Quantum free energy of a double well coupled linearly to an oscillator at T = 1/3

With ħ and Boltzmann's constant 1, H = (p_x² + p_y²)/2 + V on the whole plane, and V = −4x² + (−x + y)² + x⁴. Bound F = −T ln Z, where Z = tr e^(−H/T).

Bounds are rounded outwards (lower ones down, upper ones up), and the gaps between them come from the printed numbers, unless stated otherwise.

Expanded, V = x⁴ − 3x² − 2xy + y².

Take a Gaussian state centred at (19/15, 19/15) with covariances [2/15, 1/30; 1/30, 2/5] in position and [25/13, −2/13; −2/13, 9/13] in momentum. By Wick, ⟨x⁴⟩ ≈ 3.91113, ⟨x²⟩ ≈ 1.737778, ⟨xy⟩ ≈ 1.63778 and ⟨y²⟩ ≈ 2.00444, so ⟨H⟩ ≈ 1.30769 + 3.91113 − 5.21333 − 3.27556 + 2.00444 ≈ −1.2656. The covariances' product has eigenvalues (n + ½)² = (102 − √17)/390, (102 + √17)/390, and those Bose occupations give the entropy S = Σ[(n + 1)ln(n + 1) − n ln n] ≈ 0.1125. Any state has ⟨H⟩ − TS ≥ F (Gibbs–Bogoliubov), so F ≤ −1.3031.

Oscillator states |n,m⟩ of frequencies 27/7 and 10/7 about (9/7, 9/7) have ⟨H⟩ ≈ 0.100823n² + 3.82305n + 1.41429m − 1.26097, whose lowest values are −1.261, 0.153, 1.568, 2.663, 2.982, 4.077. By Peierls's inequality their Boltzmann factors sum to at most Z, so all those with n, m ≤ 17 together give F ≤ −1.2657.

From below, V = (11/10)x² − 2xy + y² − 1681/400 + P with P = (x² − 41/20)² ≥ 0. Dropping P lowers every level, and leaves a harmonic well with floor −1681/400, Hessian [11/5, −2; −2, 2] and ω² = (21 − √401)/10, (21 + √401)/10. The floor plus Σ T ln(2 sinh(ω/2T)), about −4.20250 − 0.00968 + 1.01196, gives F ≥ −3.2003.

Golden–Thompson, tr e^(A+B) ≤ tr e^A e^B, puts F above its classical value: Z ≤ (T/2π) ∫e^(−V/T). The first factor is 0.05305, and interval arithmetic puts the integral at most 122698, so F ≥ −2.9270.

Jensen's inequality for paths about their centroid (Feynman–Hibbs) smears V with variance 1/(12T) = 1/4 into x⁴ − (3/2)x² − 2xy + y² − 5/16. The same formula then bounds Z from below, with an integral of at least 274.36, so F ≤ −0.8926.

Another split, picked for its gap in a larger basis, is V = (7/3)x² − 2xy + y² − 64/9 + P with P = (x² − 8/3)². Now keep P, and let Π project on the harmonic well's states of few quanta. The levels of ΠHΠ bound F from above. Replacing P by the smaller PΠ(ΠPΠ)⁻¹ΠP (Bazley–Fox) bounds it from below, and changes only finitely many harmonic levels, so the rest sum exactly. Gaps are relative to the estimated mean energy above V's minimum, Δ ≈ 2.69.
quanta | states | F ≥ | F ≤ | gap/Δ | time
1 | 3 | −3.567 | −0.121 | 128% | <0.01 s
2 | 6 | −2.705 | −1.002 | 63% | <0.01 s
4 | 15 | −1.701 | −1.429 | 10% | <0.01 s
6 | 28 | −1.608 | −1.515 | 3.5% | 0.01 s
8 | 45 | −1.587 | −1.559 | 1.0% | 0.02 s
12 | 91 | −1.5787 | −1.5762 | 0.093% | 0.04 s
16 | 153 | −1.57809 | −1.57791 | 0.0067% | 0.09 s
22 | 276 | −1.5780386 | −1.5780321 | 0.00024% | 0.2 s
30 | 496 | −1.5780377 | −1.5780363 | 5.2×10⁻⁵% | 0.8 s
With 45 states the first levels lie in [−1.36, −1.33], [−1.34, −1.30], [−0.17, −0.12], [−0.03, 0.07], [1.00, 1.12], [1.12, 1.45]. With the first split, 45 states would leave an unrounded gap of 30% of Δ. That split's harmonic bound beats the first row's lower bound.

These are the bounds on F over a range of temperatures, with each simple method's parameters chosen anew.
T | harmonic: F ≥ | classical: F ≥ | 496 states | Gaussian: F ≤ | Peierls: F ≤ | Hibbs: F ≤
2/3 | −3.687 | −2.794 | [−1.916, −1.915] | −1.401 | −1.346 | −1.724
1/3 | −3.201 | −2.927 | [−1.579, −1.578] | −1.303 | −1.265 | −0.892
1/6 | −3.035 | −3.231 | [−1.456, −1.455] | −1.298 | −1.262 | 0.135
1/12 | −2.982 | −3.500 | [−1.398, −1.397] | −1.298 | −1.262 | 1.503